The mean square radius and inner probability of a quark pair in the Cornell potential, for l = 3

One particle moves in the 3D continuum with H = −½∇² + V, where V = −2/r + r. Its lowest state with angular momentum l = 3 is ψ, with energy E₀. Enclose the mean square radius ⟨r²⟩ and the inner probability P that r < 7/2, using trial functions that are r³ exp(−κr) times a polynomial of n terms. Bounds are rounded outwards. Widths are taken from the printed bounds; other table entries, intermediate steps and diagnostics use unrounded values.

The bound τ is rounded up, except where it multiplies another number. The table's energies E are rounded up too.

As r is convex in 1/r, it lies above its tangent at r = 8/3, 16/3 − 64/(9r). So V ≥ 16/3 − 82/(9r), and the second l = 3 level is at least β = 16/3 − (82/9)²/50 = 7438/2025 ≈ 3.673.

Take the radial trial function φ = (1 − 10r)g, with g = r³ exp(−9r/4). Averages over the density g²r² are [rᵏ] = (k + 8)!/(40320×(9/2)ᵏ). Hφ = hg, with h = 47/r − 3041/32 + 421r/16 − 10r². The squared norm is 1 − 40 + 4000/9 = 3649/9, while [(1 − 10r)h] = 423/16 − 18081/32 + 7813/4 − 10925/9 + 88000/81 = 3336389/2592 ≈ 1287.19 and [h²] ≈ 178929/224 − 5024.777 + 11504.31 − 11882.04 + 1106335/96 − 463100/81 + 704000/243 ≈ 4100.4. So E ≈ 3.1748, which before rounding leaves the variance σ² ≈ 0.034384. By Temple and Eckart, φ's angle to ψ has tan θ ≤ τ = σ/(β − E) = 0.18543/0.49833 ≈ 0.37211.

A small angle alone does not bound an unbounded A. But expanding ⟨ψ|A|φ⟩ about either state shows that their means differ by at most τ(Δ + Δ_ψ), where Δ and Δ_ψ are the standard deviations of A in φ and ψ. For A = r², φ has ⟨A⟩ = 652280/98523 ≈ 6.621 and ⟨A²⟩ ≈ 60.165, so Δ = 4.041. The gap limits ψ's spread: Aψ's excited part has the energy ½⟨A′²⟩, so Δ_ψ² ≤ ⟨A′²⟩/(2(β − E)) = 4.013⟨r²⟩. The unknown X = ⟨r²⟩ then obeys X ≤ 8.124 + 0.7454√X, so X ≤ 10.55. From below, A ≥ 0 is enough (Weinhold): ⟨A⟩ ≥ ⟨ψ|A|φ⟩²/6.621 ≥ (6.621 − 0.3721×4.041)²/(6.621(1 + τ²)) ≈ 3.473.

In φ, P = 1 − 621930 exp(−63/4) ≈ 0.9101 = sin²(1.266). A projector's angle changes by at most θ ≤ 0.3563, so P lies in [0.62, 1.00].

Each row takes the round κ with the least τ, in a range set by a numerical estimate of ⟨r⟩, with round coefficients up to n = 2 and Ritz vectors beyond, all evaluated in exact rationals. The times leave out the search:
n | κ | ms | E | σ | τ | ⟨r²⟩ in φ | in ψ | P in φ | in ψ
1 | 7/4 | 0.3 | 3.22768 | 0.410 | 0.922 | 7.347 | [0.5, 20.9] | 0.8607 | [0.18, 1.00]
2 | 9/4 | 0.5 | 3.17476 | 0.185 | 0.373 | 6.621 | [3.4, 10.6] | 0.9101 | [0.62, 1.00]
3 | 8/3 | 1 | 3.16341 | 0.0948 | 0.187 | 6.365 | [4.91, 8.10] | 0.9301 | [0.809, 0.994]
4 | 7/3 | 1 | 3.16026 | 0.0479 | 0.0935 | 6.227 | [5.56, 7.03] | 0.9426 | [0.891, 0.979]
6 | 3 | 2 | 3.15979 | 0.00755 | 0.0148 | 6.205 | [6.10, 6.33] | 0.9452 | [0.938, 0.952]
8 | 3 | 4 | 3.15978 | 0.00121 | 0.00237 | 6.204 | [6.188, 6.224] | 0.9454 | [0.9443, 0.9466]
12 | 7/2 | 7 | 3.15978 | 2.48×10⁻⁵ | 4.83×10⁻⁵ | 6.20379 | [6.20346, 6.20419] | 0.945465 | [0.945442, 0.945487]

The last intervals are 0.012% and 0.0048% of their middles wide. Finite differences (uncertified) give ⟨r²⟩ = 6.204 and P = 0.9455, and the rest of the spectrum from 4.29, so β keeps 45% of the gap. The worked φ's true tan θ is 0.091, against 0.38. For ⟨r²⟩, the true Δ_ψ is 3.31, against the last row's bound of 4.92.